Casimir bounds for spins 1/2 on an 8-site fragment of the triangular lattice

All 8 sites have spin s = 1/2. H = Σ J Sᵢ·Sⱼ over 10 bonds:
J = 1 on 1–2, 2–3, 2–4, 3–4, 4–5, 5–6, 5–7, 6–7, 6–8, 7–8
Bound E₀, the lowest of its 256 energies, by splitting H into solvable pieces.

Bounds are rounded outwards (lower ones down, upper ones up). Gaps, the slack and its shares come from the printed numbers.

If H is a sum of pieces, E₀ is at least the sum of their lowest eigenvalues. S(A) sums the spins on the sites A, so S(A)² = Σ s(s+1) + 2Σ Sᵢ·Sⱼ. Two such spins of sizes a and b, coupled to c (written a ⊗ b → c), have S(A)·S(B) = [c(c+1) − a(a+1) − b(b+1)]/2. Images are under (6 7).

Minimizing each bond, E₀ ≥ −10×(1/2)×(1/2 + 1) = −7.5. That would need S₂·S(1,3,4) = −3×0.75 = −2.25, below its minimum −1.25.

A star is a site with some of its neighbours. A linear program shares the couplings among stars:
  S₂·S(1,3,4) ≥ −(1/2)×(3/2 + 1) = −1.25
  0.5 S₆·S(5,7,8) ≥ −0.5×(1/2)×(3/2 + 1) = −0.625; likewise S₇·S(5,6,8)
  S₄·S(3,5) ≥ −(1/2)×(1 + 1) = −1
  0.5 S₆·S(5,8) ≥ −0.5×(1/2)×(1 + 1) = −0.5; likewise S₇·S(5,8)
Pairs in several pieces get their full J: 2×0.5 = 1 on 5–6, 6–7, 6–8 (and pairs equivalent by symmetry). So E₀ ≥ −1.25 − 2×0.625 − 1 − 2×0.5 = −4.5. No weights do better: ⟨Sᵢ·Sⱼ⟩ = −0.75 on 1–2, 3–4; −0.25 on 2–3, 2–4, 4–5, 6–7; −0.5 on 5–6, 5–7, 6–8, 7–8 obeys all such inequalities at this energy. But it makes S(2,3,4)² = 2.25 + 2×(−2×0.25 − 0.75) = −0.25, below its minimum 0.75.

Adding triangles:
  S₅·S(4,6,7) ≥ −(1/2)×(3/2 + 1) = −1.25
  0.5 S(2,3,4)² ≥ 0.5×(1/2)×(3/2) = 0.375
  0.5 S(6,7,8)² ≥ 0.5×(1/2)×(3/2) = 0.375
  S₁·S₂ ≥ −(1/2)×(1/2 + 1) = −0.75
Subtract the squares' s(s+1) terms, 3×0.75 = 2.25. So E₀ ≥ −1.25 + 0.375 + 0.375 − 0.75 − 2.25 = −3.5. Bicliques such as S(5,8)·S(6,7) gain nothing.

Any state's mean energy bounds E₀ from above. A collinear state with 2, 4, 6, 7 down frustrates 2–4, 6–7 and gives −8×0.25 + 2×0.25 = −1.5. In a coupled state Sᵢ acts as gᵢS(A) (projection theorem), with g = 1 at first. Joining A to B adds the energy K times the product S(A)·S(B), where K = Σ J gᵢgⱼ over the bonds between them:
  Align S(5,8) to 1: g = 1/2.
  Align S(6,7) to 1: g = 1/2, inner bonds 1×0.25 = 0.25.
  S₃ with S₄, 1/2 ⊗ 1/2 → 0: product (0 − 0.75 − 0.75)/2 = −0.75, K = 1, energy −0.75.
  S₁ with S₂, 1/2 ⊗ 1/2 → 0: product (0 − 0.75 − 0.75)/2 = −0.75, K = 1, energy −0.75.
  S(5,8) with S(6,7), 1 ⊗ 1 → 0: product (0 − 2 − 2)/2 = −2, K = 4×1×(1/2)×(1/2) = 1, energy −2.
So E₀ ≤ 0.25 − 2×0.75 − 2 = −3.25, with S = 0.

method | certified E₀ | relative gap to −3.3633
10 bonds | ≥ −7.5000 | 123%
+ 22 stars | ≥ −4.5000 | 34%
+ 3 triangles | ≥ −3.5000 | 4.1%
+ 1 biclique | ≥ −3.5000 | 4.1%
+ mixtures of S(A)², S(B)², S(A)·S(B) (0.1 s) | ≥ −3.5000 | 4.1%
SDP, ⟨O†O⟩ ≥ 0 for O linear in the spins (22 moments, <0.1 s) | ≥ −4.8751 | 45%
SDP, O quadratic (157 moments, 0.1 s) | ≥ −3.3649 | 0.048%
collinear | ≤ −1.5000 | 55%
coupled | ≤ −3.2500 | 3.4%
diagonalization (blocks ≤ 28, <0.1 s) | −3.3634 to −3.3633 | 0

Uncertified ⟨Sᵢ·Sⱼ⟩, averaged over images, in the ground state (coupled state in brackets): −0.743 (−0.750) on 1–2, −0.041 (0.000) on 2–3, 0.009 (0.000) on 2–4, −0.678 (−0.750) on 3–4, −0.245 (0.000) on 4–5, −0.460 (−0.500) on 5–6, 0.250 (0.250) on 6–7, −0.498 (−0.500) on 6–8. The last split's slack, −3.3633 + 3.5 = 0.1367, divides among its pieces by how far their means in that state (from unrounded correlations) exceed their minima:
piece | mean | minimum | share with images
S₅·S(4,6,7) | −1.164 | −1.25 | 63%
0.5 S(2,3,4)² | 0.4155 | 0.375 | 30%
S₁·S₂ | −0.7431 | −0.75 | 5%
0.5 S(6,7,8)² | 0.3784 | 0.375 | 2%

Diagonalization finds S = 0 for the ground state. It puts other total spins, led by 1, above −2.9612, so at least 0.4021 higher.